Weighted cluster bounds for the t–J model on a chain with four-rings, pentagons and six sites per cell at n = 11/12

Spin-½ electrons move on an infinite one-dimensional lattice with sites A, B, C, D, E and F in each cell, and the operators c are projected so that no site is doubly occupied. Each cell's bonds, with the far end's cell offset in brackets, are of four types:
  α: A–B, D–F
  β: A–C, A–E, C–D(1), E–D(1)
  γ: A–F, B–D
  δ: F–B(1)
Coordination numbers are 4 for A and D, 3 for B and F, and 2 for C and E.

  H = Σ_bonds [−t T_ij + J(S_i·S_j − (1/4) n_i n_j)],

with T_ij = Σ_σ (c†_iσ c_jσ + h.c.), n_i = n_i↑ + n_i↓ and S_i the spin at i. Here t = −1 and J = 0.3. There are n = 11/12 electrons per site, or 11/2 per cell, and e is the ground-state energy per site. How well do clusters of 2 to 10 sites bound e from below?

Bounds are rounded outwards (lower ones down, upper ones up), and levels are rounded down unless marked “about”. Gaps and percentages come from the printed numbers.

Single bonds. Sharing each site's terms equally among its bonds writes H − μ Σ n_i, with μ = 2.4, as a sum of two-site operators h.
  α, 2 per cell (1 = A, 2 = B): h = T_12 + 0.3 S_1·S_2 − 0.075 n_1 n_2 − 0.6 n_1 − 0.8 n_2. With N = 0 to 2 electrons the lowest levels are 0, −0.7 − 0.1√101 ≥ −1.7050 and −1.7.
  β, 4 per cell (1 = A, 2 = C): h = T_12 + 0.3 S_1·S_2 − 0.075 n_1 n_2 − 0.6 n_1 − 1.2 n_2. The levels are 0, −0.9 − 0.1√109 ≥ −1.9441 and −2.1.
  γ, 2 per cell (1 = A, 2 = F): the same h as α.
  δ, 1 per cell (1 = F, 2 = B): h = T_12 + 0.3 S_1·S_2 − 0.075 n_1 n_2 − 0.8(n_1 + n_2). The levels are 0, −1.8 and −1.9.
A cell has ⟨Σ n_i⟩ = 5.5, so e ≥ [2 × (−1.705) + 4 × (−2.1) + 2 × (−1.705) − 1.9 + 2.4 × 5.5]/6 ≥ −0.6534.

Upper bounds come from trial states. Uncorrelated sites, filled at random, have energy −121/1280. A Fermi sea with one fixed spin direction on each site in a quadrupled cell (a net spin of 0.12 per site, densities that differ by up to 0.35 on equivalent sites) gives e ≤ −0.3281. Matrix-product states of bond dimension 16, 40 and 100 give e ≤ −0.4308, −0.4355 and −0.4364. A gap is the distance from a lower bound to −0.4364, relative to the energy −121/1280 + 0.4364 ≈ 0.3419 gained over the uncorrelated sites.

Anderson's clusters. Averaging a ground state over the lattice's symmetries keeps its energy and gives equivalent terms equal means. The equivalent sites are A ~ D, B ~ F and C ~ E. So if a cluster operator h has the same total coefficient, for each type of term, as one cell of H − μ Σ n_i, then 6e − 5.5μ = ⟨h⟩, which is at least the lowest level λ of h over all sectors of particle number and Sᶻ. Each bound has its own best μ, and a cluster's means refer to a mixture of the lowest states of h with the right density. Several clusters (I, II, …) may share h, and then their λ add. In equal sharing, each of them counts once for every symmetric copy that it has per cell. The table gives the lower bound on e when each total is shared equally, and when the shares are optimized. Sites are named by position, so B1 is site B of cell 1.
row | sites | shape | bonds | largest sector | equal weights | optimized | gap | seconds
(a) | A0 C0 F0; D0 F0 B1 | path; path | 1β 1γ; 1α 1δ | 6 | −0.6102 | −0.5613 | 37% | 0.1
(b) | A0 F0 B1; A0 B0 C0 | path; path | 1γ 1δ; 1α 1β | 6 | −0.6102 | −0.5613 | 37% | <0.1
(c) | A0 C0 F0 B1; A0 B0 D0 F0 | path; 4-ring | 1β 1γ 1δ; 2α 2γ | 12 | −0.6224 | −0.5553 | 35% | 0.2
(d) | A0 D0 F0 B1; A0 C0 E0 D1 | star; 4-ring | 1α 1γ 1δ; 4β | 12 | −0.5572 | −0.5032 | 20% | 0.1
(e) | A0 B0 C0 F0 B1 | tree | 1α 1β 1γ 1δ | 30 | −0.5243 | −0.5157 | 23% | 0.1
(f) | A0 C0 D0 F0 B1 | tree | 1α 1β 1γ 1δ | 30 | −0.5740 | −0.5465 | 32% | 0.1
(g) | A0 B0 C0 F0 B1 D1 | 5-ring, one dangling site | 1α 2β 2γ 1δ | 90 | −0.5229 | −0.5047 | 20% | 0.2
(h) | A0 C0 D0 F0 B1 D1 | 5-ring, one dangling site | 1α 2β 2γ 1δ | 90 | −0.5230 | −0.5071 | 21% | 0.1
(i) | A0 B0 C0 E0 F0 B1 D1 | 4-ring, two 5-rings, one dangling site | 1α 4β 2γ 1δ | 210 | −0.4937 | −0.4684 | 9.4% | 0.3
(j) | A0 B0 C0 D0 E0 F0 B1 D1 | two 4-rings, two 5-rings | 2α 4β 3γ 1δ | 560 | −0.4662 | −0.4561 | 5.8% | 0.8
(k) | A0 B0 C0 E0 F0 B1 D1 F1 | 4-ring, two 5-rings, two dangling sites | 2α 4β 2γ 1δ | 560 | −0.4806 | −0.4649 | 8.3% | 0.4
(l) | A0 C0 E0 F0 A1 B1 C1 D1 F1 | two 4-rings, two 5-rings, one dangling site | 2α 5β 3γ 1δ | 1680 | −0.4720 | −0.4552 | 5.5% | 2
(m) | A0 B0 C0 D0 E0 F0 B1 D1 F1 | two 4-rings, two 5-rings, one dangling site | 3α 4β 3γ 1δ | 1680 | −0.4810 | −0.4551 | 5.5% | 2
(n) | A0 B0 C0 D0 E0 F0 A1 B1 D1 F1 | three 4-rings, two 5-rings | 4α 4β 4γ 1δ | 4200 | −0.4848 | −0.4507 | 4.2% | 4
With equal weights (c), (f), (l), (m) and (n) each lose to some smaller cluster. Optimized, (j) with 8 sites beats every equal-weight row.

Number the sites as listed, from 1. Row (a) has bonds β 12, γ 13 in I and α 12, δ 23 in II. Its optimized weights, at μ = 2.48, round to
  h on I = 4 T_12 + 2 T_13 + 1.2 S_1·S_2 + 0.6 S_1·S_3 − 0.3 n_1 n_2 − 0.15 n_1 n_3 − 3.36 n_1 − 1.78 n_3 − 4.96 n_2.
  h on II = 2 T_12 + T_23 + 0.6 S_1·S_2 + 0.3 S_2·S_3 − 0.15 n_1 n_2 − 0.075 n_2 n_3 − 1.6 n_1 − 2.29 n_2 − 0.89 n_3.
With 0, 1, 2, … electrons the lowest levels are about 0.00, −8.49, −11.515, −11.520 on I; 0.00, −4.16, −5.487, −5.490 on II. The proved minima give e ≥ [−11.5197 − 5.4899 + 2.48 × 5.5]/6 = −0.5616. A separate certificate, not shown, has less rounded coefficients, and its own minima over all particle numbers give −0.5613.

Row (c) has bonds β 12, γ 13, δ 34 in I and α 12 34, γ 14 23 in II. Its optimized weights, at μ = 2.08, round to
  h on I = 4 T_12 + 0.12 T_13 + T_34 + 1.2 S_1·S_2 + 0.34 S_1·S_3 + 0.3 S_3·S_4 − 0.3 n_1 n_2 + 0.89 n_1 n_3 − 0.075 n_3 n_4 − 2.75 n_1 − 1.67 n_3 − 0.7 n_4 − 4.16 n_2.
  h on II = 2(T_12 + T_34)/2 + 1.88(T_14 + T_23)/2 + 0.6(S_1·S_2 + S_3·S_4)/2 + 0.26(S_1·S_4 + S_2·S_3)/2 − 0.15(n_1 n_2 + n_3 n_4)/2 − 1.04(n_1 n_4 + n_2 n_3)/2 − 1.41(n_1 + n_3)/2 − 1.79(n_2 + n_4)/2.
The levels are about 0.00, −7.52, −9.64, −9.908, −9.906 on I; 0.00, −2.74, −4.60, −4.864, −4.866 on II. The proved minima give e ≥ [−9.9076 − 4.8656 + 2.08 × 5.5]/6 ≥ −0.5556. A separate certificate with less rounded coefficients gives −0.5553.

Row (d) has bonds α 23, γ 13, δ 34 in I and β 12 13 24 34 in II. Its optimized weights, at μ = 2.19, round to
  h on I = 2 T_23 + 2 T_13 + T_34 + 0.6 S_2·S_3 + 0.6 S_1·S_3 + 0.3 S_3·S_4 − 0.15 n_2 n_3 − 0.15 n_1 n_3 − 0.075 n_3 n_4 − 1.62 n_1 − 1.62 n_2 − 3.87 n_3 − 0.51 n_4.
  h on II = 4(T_12 + T_13 + T_24 + T_34)/4 + 1.2(S_1·S_2 + S_1·S_3 + S_2·S_4 + S_3·S_4)/4 − 0.3(n_1 n_2 + n_1 n_3 + n_2 n_4 + n_3 n_4)/4 − 1.14(n_1 + n_4)/2 − 4.38(n_2 + n_3)/2.
The levels are about 0.00, −5.92, −8.04, −8.644, −8.644 on I; 0.00, −3.54, −6.14, −6.420, −6.420 on II. The proved minima give e ≥ [−8.6445 − 6.4204 + 2.19 × 5.5]/6 ≥ −0.5034. A separate certificate with less rounded coefficients gives −0.5032.

Row (k) has bonds α 12 78, β 13 14 37 47, γ 15 67, δ 56. In its certificate, at μ = 2.25, h is the sum over rows of the coefficient times the average of the operators.
operators | equal share | mean at equal shares (uncertified) | optimized coefficient, rounded
n_i on B and F, total −4.5:
  n_2, n_8 | 1/2 | 0.97 | −1.57
  n_5, n_6 | 1/2 | 0.75 | −2.93
The terms that leave no choice add 2(T_12 + T_78)/2 + 4(T_13 + T_14 + T_37 + T_47)/4 + 2(T_15 + T_67)/2 + T_56 + 0.6(S_1·S_2 + S_7·S_8)/2 − 0.15(n_1 n_2 + n_7 n_8)/2 + 1.2(S_1·S_3 + S_1·S_4 + S_3·S_7 + S_4·S_7)/4 − 0.3(n_1 n_3 + n_1 n_4 + n_3 n_7 + n_4 n_7)/4 + 0.6(S_1·S_5 + S_6·S_7)/2 − 0.15(n_1 n_5 + n_6 n_7)/2 + 0.3 S_5·S_6 − 0.075 n_5 n_6 − 4.5(n_1 + n_7)/2 − 4.5(n_3 + n_4)/2.
The levels are about 0.00, −4.52, −8.19, −10.95, −12.83, −14.13, −14.89, −15.164, −15.165. The proved minimum gives e ≥ [−15.1649 + 2.25 × 5.5]/6 ≥ −0.4650. A separate certificate with less rounded coefficients gives −0.4649. Equal weights let ⟨n_2⟩ exceed ⟨n_5⟩ by 0.22, and the optimum brings both to about 0.90.

Reweighting (k) gains 0.0157, or 36% of its gap at equal weights.

The gap 0.0285 of (k) splits among the terms of H by the difference of their uncertified means:
term | coefficient per site | mean in the bound | in the best trial state | part of the gap
T_ij on α bonds | 1/3 | −0.20272 | −0.17557 | 0.0091
T_ij on β bonds | 2/3 | −0.12064 | −0.10531 | 0.0102
T_ij on γ bonds | 1/3 | −0.19710 | −0.18935 | 0.0026
T_ij on δ bonds | 1/6 | −0.19161 | −0.19745 | −0.0010
S_i·S_j on α bonds | 0.1 | −0.28292 | −0.11503 | 0.0168
S_i·S_j on β bonds | 0.2 | −0.28321 | −0.35108 | −0.0136
n_i n_j on β bonds | −0.05 | 0.84792 | 0.85802 | −0.0005
S_i·S_j on δ bonds | 0.05 | −0.53937 | −0.44969 | 0.0045
Four smaller terms, not listed, make up 0.0004.

Result: −0.4507 ≤ e ≤ −0.4364, a gap of 4.2%. The lower bound comes from row (n), by a separate certificate that is not shown. The best mean-field energy found, −0.3281, is too high by 0.1083 to 0.1226.